Two-electron density-matrix bounds for H₂CCHNH, (9e, 8o)

The model geometry is planar Cs, with these bond lengths in Å: C1–N 1.31; C1–C2 1.40; N–H1 1.02; C1–H2 1.10; C2–H3 1.09; C2–H4 1.09. Angles: N–C1–C2 127°, H2–C1–C2 117°, H3–C2–C1 121°, H4–C2–C1 121°, H1–N–C1 110°. Dihedrals: N–C1–C2–H3 180°, H1–N–C1–C2 0°. H is the Coulomb Hamiltonian of 9 electrons in the 8 natural orbitals of a ²A″ CASSCF/cc-pVDZ solution, with 7 inner orbitals (7 a′) kept full. This finite model is defined by its integrals in double precision, and its lower bounds say nothing about the continuum.

Orbitals (Cs labels; main atomic weights):
1 (a′): on N; N 2s 50%, N 2p 41%
2 (a′): σ(C2–H3); H3 1s 43%, C2 2p 39%
3 (a′): σ(N–H1); N 2p 53%, H1 1s 38%
4 (a″): π(C1–N, C1–C2); C1 2p 48%, N 2p 36%
5 (a″): nonbonding π; C2 2p 63%, N 2p 36%
6 (a″): π*(C1–N, C1–C2); C1 2p 51%, N 2p 28%
7 (a′): σ*(N–H1); H1 1s 55%, N 2p 29%
8 (a′): σ*(C2–H3); H3 1s 53%, C2 2p 24%

The determinant Φ with occupations |22221000⟩ and unpaired spins up lies at −132.4496 hartree. E is H's lowest doublet eigenvalue, in millihartree (mEh) from there, and −E will be called the correlation energy. How closely does each positivity condition bound E, and what does it forbid?

Energy bounds are rounded outwards (lower ones down, upper ones up). The gaps and percentages that follow come from the printed numbers, and are rounded down where marked ≥.

⟨H⟩ is linear in the one- and two-electron density matrices (the moments), so its minimum under conditions that every state obeys is a lower bound, here certified in interval arithmetic. The minimizing moments are called the optimum. With annihilators a, occupations n = a†a and their total N, ⟨B†B⟩ ≥ 0 for any linear combination B of monomials aa (D), a†a† (Q) or a†a (G). For aaa (T1) or a†aa (T2), the three-electron terms cancel in ⟨B†B + BB†⟩ ≥ 0. With S_z = S = 1/2, the sum rules are ⟨X(N↑ − 5)⟩ = ⟨X(N↓ − 4)⟩ = ⟨XS₊⟩ = 0 for X = 1 or a†a. They fix 10 ↑↑, 20 ↑↓ and 6 ↓↓ electron pairs, and 3, 12 and 6 hole pairs. The 1,524 distinct moments fill blocks of these sizes.
operators | A′ | A″
D, Q, ΔS_z = 0 | 34 | 30
D, Q, ΔS_z = ±1 | 13 | 15
G, ΔS_z = 0 | 68 | 60
G, ΔS_z = ±1 | 34 | 30
T1, ΔS_z = ±1/2 | 110 | 114
T1, ΔS_z = ±3/2 | 25 | 31
T2, ΔS_z = ±1/2 | 370 | 366
T2, ΔS_z = ±3/2 | 110 | 114

H couples Φ by V = 123 mEh to a function with occupations |22211100⟩ that lies Δ = 533 above it, so those two alone reach about Δ/2 − √(V² + Δ²/4) = −27. Full CI (1,170 ²A″ functions) gives a state Ψ with the leading weights |22221000⟩ 0.909, |22211100⟩ 0.045, |22201200⟩ 0.018, |22021020⟩ 0.0080, |20221002⟩ 0.0071, |22202100⟩ 0.0014 and occupations 1.997, 1.981, 1.978, 1.910, 1.001, 0.091, 0.023, 0.019. Ψ proves E ≤ −89.6611 and is numerically exact, so a lower bound's gap to that is its own slack. Among cheaper upper bounds, CISD (139 functions) gives −85.4, CISDT (491 functions) gives −88.07 and CISDTQ (915 functions) gives −89.620, with excitations counted by orbital occupations.

In the ladder, Pauli caps each spin orbital at one electron. An eigenvalue is the least value of a condition's mean square over B with coefficients of norm 1, and the last column has those below −10⁻⁵ of the next two conditions, at each optimum.
conditions | E ≥ | gap | gap over −E | seconds | eigenvalues
D | −8021 | 7931.3389 | 8846% | 1.1 | Q −3.5, G −16
D+Pauli | −5251 | 5161.3389 | 5756% | 1.1 | Q −1.0, G −6.3
DQ | −833 | 743.3389 | 829% | 1.2 | G −2.5, T1 −0.50
DG | −103.19 | 13.5289 | 15% | 1.5 | Q −0.036, T1 −0.032
DQG | −95.30 | 5.6389 | 6.3% | 1.6 | T1 −0.0037, T2 −0.0068
DQG+T1 | −91.366 | 1.7049 | 1.9% | 3.0 | T2 −0.0026
DQG+T2 | −89.7660 | 0.1049 | 0.12% | 21 | –
DQG+T1+T2 | −89.7655 | 0.1044 | 0.12% | 22 | –

D alone lets orbital 2 [σ(C2–H3)] hold 4.45 electrons, and Pauli closes 35% of the D gap.

The D+Pauli optimum violates Q, for example on orbitals 1 [on N] and 2 [σ(C2–H3)]. For B = a†₁↑a†₂↑, B†B = (1−n₁↑)(1−n₂↑) = 1 − n₁↑ − n₂↑ + n₁↑n₂↑ has the rounded mean 0.000 in Ψ, but −0.933 in that optimum. In all, Q closes 86% of the D+Pauli gap. Imposing this inequality alone gains next to nothing. All of Q on these 2 orbitals gives E ≥ −4665, or 13% of the gain from Q.

The DQ optimum violates G, for example on orbitals 2 [σ(C2–H3)], 3 [σ(N–H1)] and 8 [σ*(C2–H3)]. Take B₁ = a†₈↑a₃↓ and B₂ = a†₂↑a₃↓.
rounded mean of | Ψ | DQ
B₁†B₁ = n₃↓(1−n₈↑) = n₃↓ − n₃↓n₈↑ | 0.979 | 0.006
B₂†B₂ = (1−n₂↑)n₃↓ = n₃↓ − n₂↑n₃↓ | 0.009 | −0.116
B₁†B₂ = −n₃↓a†₂↑a₈↑ | 0.015 | −0.536
The last column's −0.116 for B₂ is already impossible, and the cross term makes it worse. For B = B₁ + B₂, ⟨B†B⟩ = 0.006 − 0.116 − 2×0.536 = −1.182, against 1.018 in Ψ. In all, G closes 99.2% of the DQ gap. Imposing this 2×2 block alone gains next to nothing. All of G on these 3 orbitals gives E ≥ −825, or 1.1% of the gain from G.

The DG optimum violates Q, for example on orbitals 1 [on N], 4 [π(C1–N, C1–C2)], 5 [nonbonding π] and 6 [π*(C1–N, C1–C2)]. Take B₁ = a†₅↓a†₆↑, B₂ = a†₄↓a†₅↑ and B₃ = a†₁↑a†₁↓.
rounded mean of | Ψ | DG
B₁†B₁ = (1−n₅↓)(1−n₆↑) = 1 − n₅↓ − n₆↑ + n₅↓n₆↑ | 0.935 | 0.928
B₂†B₂ = (1−n₄↓)(1−n₅↑) = 1 − n₄↓ − n₅↑ + n₄↓n₅↑ | 0.031 | 0.032
B₃†B₃ = (1−n₁↑)(1−n₁↓) = 1 − n₁↑ − n₁↓ + n₁↑n₁↓ | 0.001 | 0.000
B₁†B₂ = a₆↑a₅↓a†₄↓a†₅↑ = a†₄↓a†₅↑a₆↑a₅↓ | −0.169 | −0.169
B₁†B₃ = a₆↑a₅↓a†₁↑a†₁↓ = a†₁↑a†₁↓a₆↑a₅↓ | 0.021 | 0.058
B₂†B₃ = a₅↑a₄↓a†₁↑a†₁↓ = a†₁↑a†₁↓a₅↑a₄↓ | −0.004 | 0.003
For B = B₁ + 3B₂ − 4B₃, the last column gives ⟨B†B⟩ = 0.928 + 9×0.032 + 16×0.000 − 6×0.169 − 8×0.058 − 24×0.003 = −0.334, against 0.144 in Ψ. In all, Q closes 58% of the DG gap. Imposing this 3×3 block alone gives E ≥ −102.50, or 8.7% of the gain from Q. All of Q on these 4 orbitals gives E ≥ −100.32, or 36% of that gain.

The DQG optimum violates T1, for example on orbitals 2 [σ(C2–H3)], 7 [σ*(N–H1)] and 8 [σ*(C2–H3)]. For B = a₈↓a₇↑a₂↓ (braces are anticommutators), {B†, B} = n₂↓n₇↑n₈↓ + (1−n₂↓)(1−n₇↑)(1−n₈↓) = 1 − n₂↓ − n₇↑ − n₈↓ + n₂↓n₇↑ + n₂↓n₈↓ + n₇↑n₈↓ has the mean 0.0014 in Ψ, but −0.0013 in that optimum. In all, T1 closes 70% of the DQG gap. Imposing this inequality alone gains next to nothing. All of T1 on these 3 orbitals gives E ≥ −95.28, or 0.5% of the gain from T1.

The DQG optimum violates T2, for example on orbitals 3 [σ(N–H1)], 5 [nonbonding π], 6 [π*(C1–N, C1–C2)] and 7 [σ*(N–H1)]. Take B₁ = a†₆↑a₇↑a₃↑ and B₂ = a†₅↓a₇↑a₃↓.
rounded mean of | Ψ | DQG
{B₁†, B₁} = n₃↑(1−n₆↑)n₇↑ + (1−n₃↑)n₆↑(1−n₇↑) = n₆↑ − n₃↑n₆↑ + n₃↑n₇↑ − n₆↑n₇↑ | 0.0014 | 0.0000
{B₂†, B₂} = n₃↓(1−n₅↓)n₇↑ + (1−n₃↓)n₅↓(1−n₇↑) | 0.0017 | −0.0003
{B₁†, B₂} = −[n₇↑ + (1−n₇↑)]a†₃↑a†₅↓a₆↑a₃↓ = −a†₃↑a†₅↓a₆↑a₃↓ | −0.0004 | −0.0016
The last column's −0.0003 for B₂ is already impossible, and the cross term makes it worse. For B = B₁ + B₂, ⟨B†B + BB†⟩ = 0.0000 − 0.0003 − 2×0.0016 = −0.0035, against 0.0023 in Ψ. In all, T2 closes 98% of the DQG gap. Imposing this 2×2 block alone gains next to nothing. All of T2 on these 4 orbitals gives E ≥ −95.09, or 3.8% of the gain from T2.

The DQG+T1 optimum violates T2, for example on orbitals 1 [on N], 4 [π(C1–N, C1–C2)] and 5 [nonbonding π]. Take B₁ = a†₁↑a₅↑a₁↓ and B₂ = a†₁↑a₄↑a₁↓.
rounded mean of | Ψ | DQG+T1
{B₁†, B₁} = (1−n₁↑)n₁↓n₅↑ + n₁↑(1−n₁↓)(1−n₅↑) = n₁↑ − n₁↑n₁↓ − n₁↑n₅↑ + n₁↓n₅↑ | 0.00033 | 0.00024
{B₂†, B₂} = (1−n₁↑)n₁↓n₄↑ + n₁↑(1−n₁↓)(1−n₄↑) | 0.00036 | 0.00022
{B₁†, B₂} = [(1−n₁↑)n₁↓ − n₁↑(1−n₁↓)]a†₅↑a₄↑ = −(n₁↑ − n₁↓)a†₅↑a₄↑ | 0.00012 | 0.00032
In the last column the cross term's size exceeds the Cauchy–Schwarz limit √(0.00024×0.00022) = 0.00023. For B = B₁ − B₂, ⟨B†B + BB†⟩ = 0.00024 + 0.00022 − 2×0.00032 = −0.00018, against 0.00045 in Ψ. In all, T2 closes 94% of the DQG+T1 gap. Imposing this 2×2 block alone gains next to nothing. All of T2 on these 3 orbitals gains next to nothing.

The optima's moments, here and above, are uncertified. In this selection, n with no arrow counts both spins, and S is an orbital's spin.
rounded mean of | Ψ | DQG+T1+T2 | DQG+T1 | DQG | DQ
n₁ | 1.997 | 1.997 | 1.995 | 1.993 | 1.339
n₂ | 1.981 | 1.981 | 1.980 | 1.979 | 1.009
n₃ | 1.978 | 1.977 | 1.976 | 1.975 | 1.157
n₄ | 1.910 | 1.910 | 1.910 | 1.907 | 1.366
n₅ | 1.001 | 1.001 | 1.002 | 1.004 | 1.018
n₆ | 0.091 | 0.091 | 0.092 | 0.095 | 1.114
n₇ | 0.023 | 0.023 | 0.025 | 0.025 | 1.002
n₈ | 0.019 | 0.019 | 0.020 | 0.021 | 0.994
a†₆↑a†₆↓a₄↓a₄↑ | −0.131 | −0.131 | −0.131 | −0.134 | 0.005
a†₇↑a†₇↓a₃↓a₃↑ | −0.094 | −0.094 | −0.095 | −0.096 | −0.012
a†₈↑a†₈↓a₂↓a₂↑ | −0.088 | −0.088 | −0.088 | −0.090 | −0.005
S₄·S₅ | −0.023 | −0.023 | −0.023 | −0.023 | 0.009
S₅·S₆ | −0.023 | −0.023 | −0.023 | −0.023 | 0.010

So −89.7655 ≤ E ≤ −89.6611. CISD provably holds at least 85.4/95.30 ≥ 89.6% of the correlation energy by DQG, and 85.4/89.7655 ≥ 95.1% by DQG+T1+T2.